A moment hierarchy for Ni₁₂ as a triangular orthobicupola

All 12 sites are Ni²⁺ (s = 1). H = Σ J Sᵢ·Sⱼ over 24 bonds (model values, cm⁻¹):
J = 8 on the path 1–2–…–6, 1–6, 1–7, 1–10, 2–7, 2–10, 3–8, 3–11, 4–8, 4–11, 5–9, 5–12, 6–9, 6–12, 7–8, 7–9, 8–9, 10–11, 10–12, 11–12
It has 531,441 states and 12 site symmetries. Enclose its ground-state energy E₀.

Bounds are rounded outwards (lower ones down, upper ones up). Gaps and percentages come from the printed bounds.

Luttinger–Tisza. As a matrix, J + diag(μ) ⪰ 0 for μ = 17.53 on {1…6} and 22.24 on {7…12}. Then H + ½Σ μSᵢ² is a sum of squares, and E₀ ≥ −½Σ μ s(s+1) = −½(6×17.53×2 + 6×22.24×2) ≥ −238.62. With s² instead, unentangled states have ⟨H⟩ ≥ −119.31.

Or split H into solvable pieces and their symmetry images, and add up the minima. S(A) sums the spins on the sites A:
  4 S₁·S(6,7,10) ≥ −4×1×(3 + 1) = −16 [6 images]
  2 S(1,2,7)² ≥ 0; likewise S(1,2,10)², S(3,4,8)², S(3,4,11)², S(5,6,9)² and S(5,6,12)²
  4 S(7,8,9)² ≥ 0; likewise S(10,11,12)²
Pairs in several pieces get their full J: 2×4 = 8 on 1–2, 1–6, 1–7 (and pairs equivalent by symmetry). Subtract the squares' s(s+1) terms, 60×2 = 120. So E₀ ≥ −6×16 − 120 = −216. Luttinger–Tisza's optimum would make 4 S₁·S(6,7,10) ≈ −22.2, below its minimum.

From above, couple spins of sizes a and b to c (a ⊗ b → c), step by step. In a coupled state Sᵢ acts as gᵢS(A) (projection theorem), with g = 1 at first. Joining A to B adds the energy K times the product S(A)·S(B), where K = Σ J gᵢgⱼ over the bonds between them:
  Align S(7,10) to 2: g = 1/2.
  Align S(8,11) to 2: g = 1/2.
  Align S(9,12) to 2: g = 1/2.
  S₃ with S(8,11), 1 ⊗ 2 → 1: product (2 − 2 − 6)/2 = −3, K = 2×8×(1/2) = 8, energy −24; g scales by (2 − 3)/2 = −1/2 and 3/2.
  S(3,8,11) with S₅, 1 ⊗ 1 → 2: product (6 − 2 − 2)/2 = 1, K = 0, energy 0; g scales by 1/2 and 1/2.
  S₂ with S(7,10), 1 ⊗ 2 → 1: product (2 − 2 − 6)/2 = −3, K = 2×8×(1/2) = 8, energy −24; g scales by (2 − 3)/2 = −1/2 and 3/2.
  S(2,7,10) with S₆, 1 ⊗ 1 → 2: product (6 − 2 − 2)/2 = 1, K = 0, energy 0; g scales by 1/2 and 1/2.
  S(3,5,8,11) with S₄, 2 ⊗ 1 → 1: product (2 − 6 − 2)/2 = −3, K = 8×(−1/4) + 8×(1/2) + 2×8×(3/8) = 8, energy −24; g scales by (6 − 3)/2 = 3/2 and −1/2.
  S(3,4,5,8,11) with S(9,12), 1 ⊗ 2 → 1: product (2 − 2 − 6)/2 = −3, K = 2×8×(1/2)×(3/4) + 2×8×(1/2)×(9/16) = 10.5, energy −31.5; g scales by (2 − 3)/2 = −1/2 and 3/2.
  S₁ with S(2,6,7,10), 1 ⊗ 2 → 1: product (2 − 2 − 6)/2 = −3, K = 8×(−1/4) + 8×(1/2) + 2×8×(3/8) = 8, energy −24; g scales by (2 − 3)/2 = −1/2 and 3/2.
  S(1,2,6,7,10) with S(3,4,5,8,9,11,12), 1 ⊗ 1 → 0: product (0 − 2 − 2)/2 = −2, K = 8×(−3/8)×(3/16) + 8×(−3/8)×(3/4) + 2×8×(3/4)×(3/4) + 2×8×(−9/32)×(9/16) + 2×8×(9/16)×(3/4) = 333/32, energy −20.8125.
So E₀ ≤ −4×24 − 31.5 − 20.8125 = −148.3125, with S = 0.

Matrix-product states of spin 0 keeping 10, 30, 100 and 141 multiplets (1 s) certify E₀ ≤ −161.02, −162.80, −162.86 and −162.86. From below, minimize ⟨H⟩ over moments that obey ⟨O†O⟩ ≥ 0 for O in a growing span of operators, and two commutator conditions that any ground state meets. Quadratics are Sᵢ·Sⱼ, Sᵢ×Sⱼ and the symmetric traceless tensors SᵢᵃSⱼᵇ (also with i = j). Gaps are relative to the best trial energy, −162.86:
  the identity and the 12 spins, which is Luttinger–Tisza with the best μ (10 moments, <0.1 s): E₀ ≥ −238.60, gap 47%
  + quadratics on the 24 bonds (117 moments, 0.1 s): E₀ ≥ −170.39, gap 4.6%
  + quadratics on 57 pairs within distance 2 (235 moments, 0.3 s): E₀ ≥ −167.20, gap 2.7%
  + quadratics on all 66 pairs (236 moments, 0.3 s): E₀ ≥ −166.98, gap 2.5%
  + ⟨[H, Sᵢ·Sⱼ×Sₖ]⟩ = 0 (236 moments, 0.2 s): E₀ ≥ −166.69, gap 2.4%
  + ⟨[O†, [H, O]]⟩ ≥ 0 (236 moments, 1 s): E₀ ≥ −165.71, gap 1.7%
  + Sᵢ(Sⱼ·Sₖ) and Sᵢ·Sⱼ×Sₖ on connected sites (1729 moments, 5 s): E₀ ≥ −163.76, gap 0.55%
So −13.647 ≤ E₀/12 ≤ −13.571. Entanglement gains at least −119.31 + 162.86 = 43.55 cm⁻¹, and the enclosure's width, 0.9, is 2.1% of that.

The quadratics gain 71.62 in reaching −166.98. That bound falls to −172.78 (8% of the gain lost) without Sᵢ·Sⱼ, falls to −199.68 (46% of the gain lost) without Sᵢ×Sⱼ and falls to −167.12 (under 1% of the gain lost) without the tensors.

Uncertified mean ⟨Sᵢ·Sⱼ⟩ in the last relaxation (trial state in brackets), for 57 of the 66 pairs:
  distance 1: 0.520 (0.570) on 3 pairs like 1–2, −1.375 (−1.365) on 3 pairs like 1–6, −1.154 (−1.168) on 12 pairs like 1–7, −0.677 (−0.659) on 6 pairs like 7–8
  distance 2: −0.285 (−0.323) on 6 pairs like 1–3, 0.123 (0.123) on 12 pairs like 1–8, 0.707 (0.713) on 12 pairs like 1–9
  distance 3: 0.073 (0.106) on 3 pairs like 1–4
The pieces' gap of 33% arises as the trial state's unrounded correlations give 4 S₁·S(6,7,10) ≈ −14.8 against −16, 2 S(1,2,7)² ≈ 4.9 against 0 and 4 S(7,8,9)² ≈ 8.2 against 0.

With ⟨H⟩ at most the trial energy, quadratics and commutators certify that in any ground state ⟨Sᵢ·Sⱼ⟩, averaged over the 3 pairs like 1–2, is in [−0.155, 0.782], which leaves its sign open. Likewise S(S+1) ≤ 1.5, so the total spin is 0.